Interstitial ordering on the pyrochlore lattice, with V₁, V₂ and W

The infinite pyrochlore lattice has sites (0,0,0), (1,1,0), (1,0,1), (0,1,1), repeated with periods (2,2,0), (2,0,2) and (0,2,2), with metric R² = x² + y² + z². Each site has an occupation n = 0 or 1, and H = Σ V nᵢnⱼ + Σ W nᵢnⱼnₖ, counting each pair once, with couplings labelled by symmetry class. The particles model guest atoms in the octahedral sites of a spinel framework, ignoring any lower symmetry of the host. W acts on every image of the equilateral triangle (0,0,0), (1,1,0), (1,0,1) (2 per site).

class | R² | example | pairs per site
1 | 2 | (0,0,0) to (1,1,0) | 3
2 | 6 | (0,0,0) to (2,−1,1) | 6

Bound the least energy per site E₀ at each filling θ from 0 to 1, for (V₁, V₂, W) = (10, −2, 5), (3, −1, −1) and (5, 5, −2).

With spatial averages θ = ⟨n⟩, P = ⟨nᵢnⱼ⟩ and T = ⟨nᵢnⱼnₖ⟩, the energy per site is E = 3V₁P₁ + 6V₂P₂ + 2WT. An inequality that holds in every state of a small cluster can be averaged over all the cluster's symmetry images. That makes it a linear constraint on these moments in any configuration, periodic or not. Below, a, b, c, … are the values on a cluster's sites, in order, and brackets give the classes of their pairs. Coexisting domains of two structures attain the chord between their points (θ, E). Kanamori's method proves a chord to be E₀ by writing E minus the chord as a sum of nonnegative terms.

For (10, −2, 5), E = 30P₁ − 12P₂ + 10T. A search of periodic cells suggests these structures, with moments (θ, P₁, P₂, T):
I: the empty lattice; (0, 0, 0, 0); E = 0
II: particles only at (0,0,0), (3,2,1), (1,3,2), (2,1,3), with periods (4,0,0), (0,4,0), (0,0,4) (16-site cell); (1/4, 0, 1/8, 0); E = −3/2
III: particles only where 2x + y ≡ 0, 3 mod 4 (8-site cell); (1/2, 1/6, 1/3, 0); E = 1
IV: vacancies only at (0,0,0), (3,2,1), (1,3,2), (2,1,3), with periods (4,0,0), (0,4,0), (0,0,4) (16-site cell); (3/4, 1/2, 5/8, 1/4); E = 10
V: the full lattice; (1, 1, 1, 1); E = 28

On the triangle a (0,0,0), b (1,1,0), c (2,−1,1) [ab in class 1; ac, bc in 2], the integer N = a+b−c has ⟨N⟩ = θ and ⟨N²⟩ = 3θ + 2P₁ − 4P₂, so N(N−1) ≥ 0 gives L₁ = θ + P₁ − 2P₂ ≥ 0.
Chord I–II is exact, as E + 6θ = 6L₁ + 24P₁ + 10T ≥ 0.
On the regular tetrahedron a (0,0,0), b (1,1,0), c (1,0,1), d (0,1,1) [all pairs in class 1], N = a+b+c+d has ⟨N⟩ = 4θ and ⟨N²⟩ = 4θ + 12P₁, so (N−1)(N−2) ≥ 0 gives L₂ = 1 − 4θ + 6P₁ ≥ 0.
Chord II–III is exact, as E − (10θ − 4) = 6L₁ + 4L₂ + 10T ≥ 0.
On (0,0,0), (1,1,0), (1,0,1) [all pairs in class 1; abc in T], L₃ = ⟨(1−a)(1−b)(1−c)⟩ = 1 − 3θ + 3P₁ − T ≥ 0.
On the regular tetrahedron a (0,0,0), b (1,1,0), c (1,0,1), d (0,1,1), add these lines, whose means follow the arrows:
  a + b + c + d → 4θ
  −2(ab + ac + ad + bc + bd + cd) → −12P₁
  3(abc + abd + acd + bcd) → 12T
Over 2⁴ states the least sum is 0, so L₄ = θ − 3P₁ + 3T ≥ 0.
Chord III–IV is exact, as E − (36θ − 17) = 6L₁ + 17L₃ + 9L₄ ≥ 0.
On the sites of L₃, ⟨a(1−b)(1−c) + b(1−a)(1−c) + c(1−a)(1−b)⟩ = 3θ − 6P₁ + 3T, so L₅ = θ − 2P₁ + T ≥ 0.
Chord IV–V is exact, as E − (72θ − 44) = 6L₁ + 44L₃ + 54L₅ ≥ 0.

So at chemical potential μ the ground state has θ = 1/4 for −6 < μ < 10, θ = 1/2 for 10 < μ < 36 and θ = 3/4 for 36 < μ < 72. A linear program at fixed θ also bounds E₀, starting from the range that the one-site moment leaves each term alone (Fréchet's inequalities). The table gives its bound at the θ of II, III and IV as larger clusters are admitted, and the worst gap there, relative to the 19/4 by which III beats a random arrangement with the same θ, which has E = 23/4.

θ | 1/4 | 1/2 | 3/4 | gap
each term alone (Fréchet) | −3 | −6 | 17/2 | 147%
plus L on ≤ 3 sites | −3/2 | 1 | 10 | 0
plus L on ≤ 4 sites | −3/2 | 1 | 10 | 0

For (3, −1, −1), E = 9P₁ − 6P₂ − 2T. The candidates are:
I: θ = 0, E = 0
II: θ = 1/4, E = −3/4
III: θ = 1/2, E = −1/2
V: θ = 1, E = 1

On the sites of L₃, ⟨ab(1−c) + ac(1−b) + bc(1−a)⟩ = 3P₁ − 3T, so L₆ = P₁ − T ≥ 0.
Chord I–II is exact, as E + 3θ = 3L₁ + 2L₆ + 4P₁ ≥ 0.
On the sites of L₄, add:
  −4(a + b + c + d) → −16θ
  4(ab + ac + ad + bc + bd + cd) → 24P₁
  −3(abc + abd + acd + bcd) → −12T
Over 2⁴ states the least sum is −4, so L₇ = 1 − 4θ + 6P₁ − 3T ≥ 0.
Chord II–III is exact, as E − (θ − 1) = 3L₁ + (1/3)L₂ + (2/3)L₇ ≥ 0.
Chord III–V is exact, as E − (3θ − 2) = 3L₁ + 2L₃ ≥ 0.
So θ = 1/4 for −3 < μ < 1 and θ = 1/2 for 1 < μ < 3. At θ = 1/2 the linear program's bound, with Fréchet's inequalities always kept, drops from −1/2 to −3/2 without L₁. No other single L matters there.

For (5, 5, −2), E = 15P₁ + 30P₂ − 4T. The candidates are:
I: θ = 0, E = 0
VI: particles only where x + y + z ≡ 0 mod 4 (4-site cell); (1/4, 0, 0, 0); E = 0
VII: particles only where z ≡ 0 mod 3 (12-site cell); (1/3, 1/9, 0, 0); E = 5/3
VIII: particles only where y ≡ 0 mod 2 (4-site cell); (1/2, 1/6, 1/6, 0); E = 15/2
IX: vacancies only where z ≡ 0 mod 3 (12-site cell); (2/3, 4/9, 1/3, 1/3); E = 46/3
X: vacancies only where x − y + z ≡ 2 mod 4 (4-site cell); (3/4, 1/2, 1/2, 1/4); E = 43/2
V: θ = 1, E = 41

Chord I–VI is exact, as E = 4L₆ + 11P₁ + 30P₂ ≥ 0.
On a (2,0,−2), b (0,2,−2), c (0,−1,−1), d (−1,0,−1), e (3,0,−1), f (2,1,−1), g (1,2,−1), k (0,3,−1), l (0,0,0), m (1,1,0), o (2,2,0), p (2,−1,1), r (1,0,1), s (0,1,1), t (−1,2,1), u (3,2,1), v (2,3,1), w (2,0,2), β (0,2,2), add:
  −(a + b + c + d + e + k + p + t + u + v + w + β) − 4(f + g + l + o + r + s) − 12m → −48θ
  4(fm + gm + lm + mo + mr + ms) + 2(fg + fo + go + lr + ls + rs) → 36P₁
  2(fl + fr + gl + gs + or + os) + ac + ag + am + bd + bf + bm + cm + cr + dm + ds + em + eo + ep + fu + gv + km + ko + kt + lp + lt + mp + mt + mu + mv + mw + mβ + rβ + sw + uw + vβ → 42P₂
  −2(fgm + fmo + gmo + lmr + lms + mrs) → −12T
Over 2¹⁹ states the least sum is −12, so L₈ = 2 − 8θ + 6P₁ + 7P₂ − 2T ≥ 0.
Chord VI–VII is exact, as E − (20θ − 5) = (5/2)L₈ + (25/2)P₂ + T ≥ 0.
On (2,2,0), (1,0,1), (3,1,2) [all pairs in class 2], (a+b+c−1)(a+b+c−2) ≥ 0 gives L₉ = 1 − 3θ + 3P₂ ≥ 0.
On a (3,0,−1), b (2,1,−1), c (3,−1,0), d (4,0,0), e (1,1,0), f (2,2,0), g (2,−1,1), k (1,0,1), l (0,1,1), m (4,1,1), o (3,2,1), p (2,3,1), r (2,0,2), s (3,1,2), t (0,2,2), u (1,3,2), v (2,1,3), w (1,2,3), add:
  −3(a + b + c + d + g + l + m + p + t + u + v + w) − 8(e + f + k + o + r + s) → −84θ
  4(ef + ek + fo + kr + os + rs) + 2(be + bf + el + fp + gk + gr + kl + mo + ms + op + rv + sv) + ab + ac + ad + cd + cg + dm + lt + pu + tu + tw + uw + vw → 60P₁
  2(ae + af + ck + cr + do + ds + eo + er + et + fk + fs + fu + ks + kt + or + ou + rw + sw) + ag + am + bc + bd + bk + bo + cm + dg + eg + ep + fl + fm + gs + kv + lr + lu + lw + mr + ov + ps + pt + pw + tv + uv → 60P₂
  −(acd + tuw) − 2(bef + ekl + fop + gkr + mos + rsv) → −14T
Over 2¹⁸ states the least sum is −22, so L₁₀ = 11 − 42θ + 30P₁ + 30P₂ − 7T ≥ 0.
On a (2,0,−2), b (3,1,−2), c (3,0,−1), d (2,1,−1), e (3,−1,0), f (0,0,0), g (4,0,0), k (1,1,0), l (2,2,0), m (3,3,0), o (2,−1,1), p (1,0,1), r (0,1,1), s (4,1,1), t (3,2,1), u (2,3,1), v (2,0,2), w (3,1,2), add:
  −2(a + b + e + f + g + m + o + r + s + u + v + w) − 5(c + p + t) − 7(d + k + l) → −60θ
  3(cd + dk + dl + kl + kp + lt) + 2(ac + ad + bc + bd + fk + fp + kr + lm + lu + mt + pr + tu) + ab + ce + cg + fr + mu + op + pv + st + tw → 51P₁
  2(ck + cl + dp + dt + kt + lp) + ae + ak + bg + bl + co + cs + de + df + dg + dm + ep + es + ev + fo + go + gt + gw + ko + ku + kv + lr + ls + lw + ms + ow + pw + rv + sv + tv + uw → 42P₂
  −(abd + dkl + fkr + lmu) − 2(acd + bcd + fkp + kpr + lmt + ltu) → −16T
Over 2¹⁸ states the least sum is −15, so L₁₁ = 15 − 60θ + 51P₁ + 42P₂ − 16T ≥ 0.
Chord VII–VIII is not proved: E − (35θ − 1306/129) = (29/43)L₈ + (625/129)L₉ + (14/43)L₁₀ + (1/43)L₁₁ ≥ 0 falls 16/129 short, at moments (53/129, 19/129, 10/129, 3/43) for which no structure was found.
On a (2,1,−1), b (1,2,−1), c (0,0,0), d (1,1,0), e (2,2,0), f (1,0,1), g (0,1,1), add:
  −3(a + b + c + e + f + g) − 4d → −22θ
  ab + ad + ae + bd + be + cd + cf + cg + de + df + dg + fg → 12P₁
  ac + af + bc + bg + ef + eg → 6P₂
  −(abe + cfg) → −2T
Over 2⁷ states the least sum is −8, so L₁₂ = 4 − 11θ + 6P₁ + 3P₂ − T ≥ 0.
Chord VIII–IX is exact, as E − (47θ − 16) = 3L₃ + 9L₉ + L₁₂ ≥ 0.
On (0,0,0), (2,−1,1) [in class 2], L₁₃ = ⟨(1−a)(1−b)⟩ = 1 − 2θ + P₂ ≥ 0.
Chord IX–X is exact, as E − (74θ − 34) = 3L₃ + L₁₂ + 27L₁₃ ≥ 0.
Chord X–V is exact, as E − (78θ − 37) = 7L₃ + 3L₅ + 30L₁₃ ≥ 0.
So θ = 1/4 for 0 < μ < 20, θ = 2/3 for 47 < μ < 74 and θ = 3/4 for 74 < μ < 78. This leaves out the structures next to an unproved chord. At θ = 2/3 the linear program's bound drops from 46/3 to 91/6 without L₁₂. No other single L matters there.

The searches whose results were kept took 5 s.